Borromean windows of AABC and its parts, in barrier-ringed wells

Particles move in the three-dimensional continuum at zero total momentum, with H = Σkᵢpᵢ² + gΣxᵢⱼ v(rᵢⱼ), p = −i∇ and v(r) = −exp(−r²) + 0.3 exp(−(r/2)²). Here k = ħ²/2m is 1/10 for A, 1/3 for B and 1 for C, and x is 0 for AA, 1 for AB, 2.5 for AC and 3.1 for BC. Like particles are bosons. For AAB, AAC, ABC and AABC, numbered as written, bound the critical g above which H has negative spectrum. Which can be bound while none of their parts is?

Bounds are rounded outwards (lower ones down, upper ones up), which can only narrow a proved window. The table's ratios come from the printed bounds, and are also rounded outwards.

Counting nodes at zero energy shows that p² + gv first binds at g₀ ∈ [8.9724, 8.9725]. So a pair binds at g₀(kᵢ + kⱼ)/x, which is in [3.888, 3.889] for AB, [3.947, 3.948] for AC and [3.859, 3.860] for BC.
If the kinetic energy T is at least Σaᵢⱼpᵢⱼ², with each pᵢⱼ conjugate to rᵢⱼ, then H ≥ 0 for g ≤ g₀ min(a/x). The naive shares (kᵢ + kⱼ)/(number of bodies − 1) drop each pair's overall motion, and Hall and Post's (kᵢ + kⱼ)(mᵢ + mⱼ)/Σm do not. Better still, take a simplex with squared edges Dᵢⱼ, put (Dⱼₗ − Dᵢₗ)/2Dᵢⱼ of each spectator's pₗ into pᵢⱼ, match T whenever pᵢ = −pⱼ and the rest vanish, and tune D until a is nearly proportional to x. Shares and their equations are exact rationals, used unrounded, and decimals of a/x are rounded down. In the other direction, a trial state has negative energy above g = ⟨T⟩/⟨−Σxv⟩.

AAB. For AB, the naive a/x = 0.2166 gives 1.943, and Hall and Post's 0.2449 gives 2.197. Edges D₁₂ = 18 and D₁₃ = 17 give p₁₂ = (p₁ − p₂)/2 and p₁₃ = (p₁ − p₃)/2 − (1/34)p₂. Matching needs
a₁₂ + 0.5606 a₁₃ ≈ 0.2
(1/4) a₁₂ + 1.2215 a₁₃ ≈ 0.4333
so T ≈ 0.00128 p₁₂² + 0.3545 (p₁₃² + p₂₃²). Now a/x ≥ 0.3545, and nothing binds up to 3.180.

AAC. For AC, the naive a/x = 0.2200 gives 1.973, and Hall and Post's 0.2304 gives 2.067. Edges D₁₂ = 10 and D₁₃ = 14 give p₁₂ = (p₁ − p₂)/2 and p₁₃ = (p₁ − p₃)/2 + (1/7)p₂. Matching needs
a₁₂ + (25/98) a₁₃ = 0.2
(1/4) a₁₂ + 1.4133 a₁₃ ≈ 1.1
so T ≈ 0.001512 p₁₂² + 0.7781 (p₁₃² + p₂₃²). Now a/x ≥ 0.3112, and nothing binds up to 2.792.

ABC. For AB, AC and BC, the naive a/x = (0.2166, 0.2200, 0.2150) gives 1.929, and Hall and Post's (0.4023, 0.3457, 0.1228) gives only 1.101. Edges D₁₂ = 30, D₁₃ = 45 and D₂₃ = 51 give p₁₂ = (p₁ − p₂)/2 + (1/10)p₃, p₁₃ = (p₁ − p₃)/2 + (7/30)p₂ and p₂₃ = (p₂ − p₃)/2 + (5/34)p₁. Matching needs
a₁₂ + 0.0711 a₁₃ + 0.1246 a₂₃ ≈ 0.4333
(4/25) a₁₂ + a₁₃ + 0.4187 a₂₃ ≈ 1.1
(9/25) a₁₂ + 0.5378 a₁₃ + a₂₃ ≈ 1.333
so T ≈ 0.2768 p₁₂² + 0.6959 p₁₃² + 0.8595 p₂₃². Now a/x ≥ (0.2767, 0.2783, 0.2772), and nothing binds up to 2.482.

AABC. For AB, AC and BC, the naive a/x = (0.1444, 0.1466, 0.1433) gives 1.285, and Hall and Post's (0.2347, 0.2016, 0.07168) gives only 0.643. Edges D₁₂ = 64, D₁₃ = 72, D₁₄ = 99 and D₃₄ = 109 give p₁₂ = (p₁ − p₂)/2, p₁₃ = (p₁ − p₃)/2 + (1/18)p₂ + (5/72)p₄, p₁₄ = (p₁ − p₄)/2 + (35/198)p₂ + (37/198)p₃ and p₃₄ = (p₃ − p₄)/2 + (27/218)(p₁ + p₂). Matching needs
a₁₂ + (32/81) a₁₃ + 0.2090 a₁₄ ≈ 0.2
(1/4) a₁₂ + (106/81) a₁₃ + 0.0982 a₁₄ + 0.1415 a₃₄ ≈ 0.4333
(1/4) a₁₂ + 0.1856 a₁₃ + 1.4580 a₁₄ + 0.3892 a₃₄ ≈ 1.1
0.6485 a₁₃ + 0.9436 a₁₄ + a₃₄ ≈ 1.333
so T ≈ 0.0002356 p₁₂² + 0.2169 (p₁₃² + p₂₃²) + 0.5460 (p₁₄² + p₂₄²) + 0.6775 p₃₄². Now a/x ≥ (0.2168, 0.2183, 0.2185), and nothing binds up to 1.945.

Sums of correlated Gaussians (their number and time in brackets) give upper bounds. The last column is the critical g relative to the g at which one of the cluster's pairs first binds, so it is at most 1.
cluster | critical g ≥ | ≤, small basis | ≤, large basis | ratio
AAB | 3.180 | 3.308 (8, 0.1 s) | 3.307 (32, 0.9 s) | [0.817, 0.851]
AAC | 2.792 | 2.919 (8, 0.1 s) | 2.919 (32, 0.9 s) | [0.707, 0.740]
ABC | 2.482 | 2.632 (8, 0.07 s) | 2.631 (32, 0.6 s) | [0.643, 0.682]
AABC | 1.945 | 2.087 (10, 0.2 s) | 2.087 (48, 3.6 s) | [0.503, 0.541]
AAB is bound with no bound part for 3.307 < g ≤ 3.888. AAC is bound with no bound part for 2.919 < g ≤ 3.947. ABC is bound with no bound part for 2.631 < g ≤ 3.859. AABC is bound with no bound part for 2.087 < g ≤ 2.482.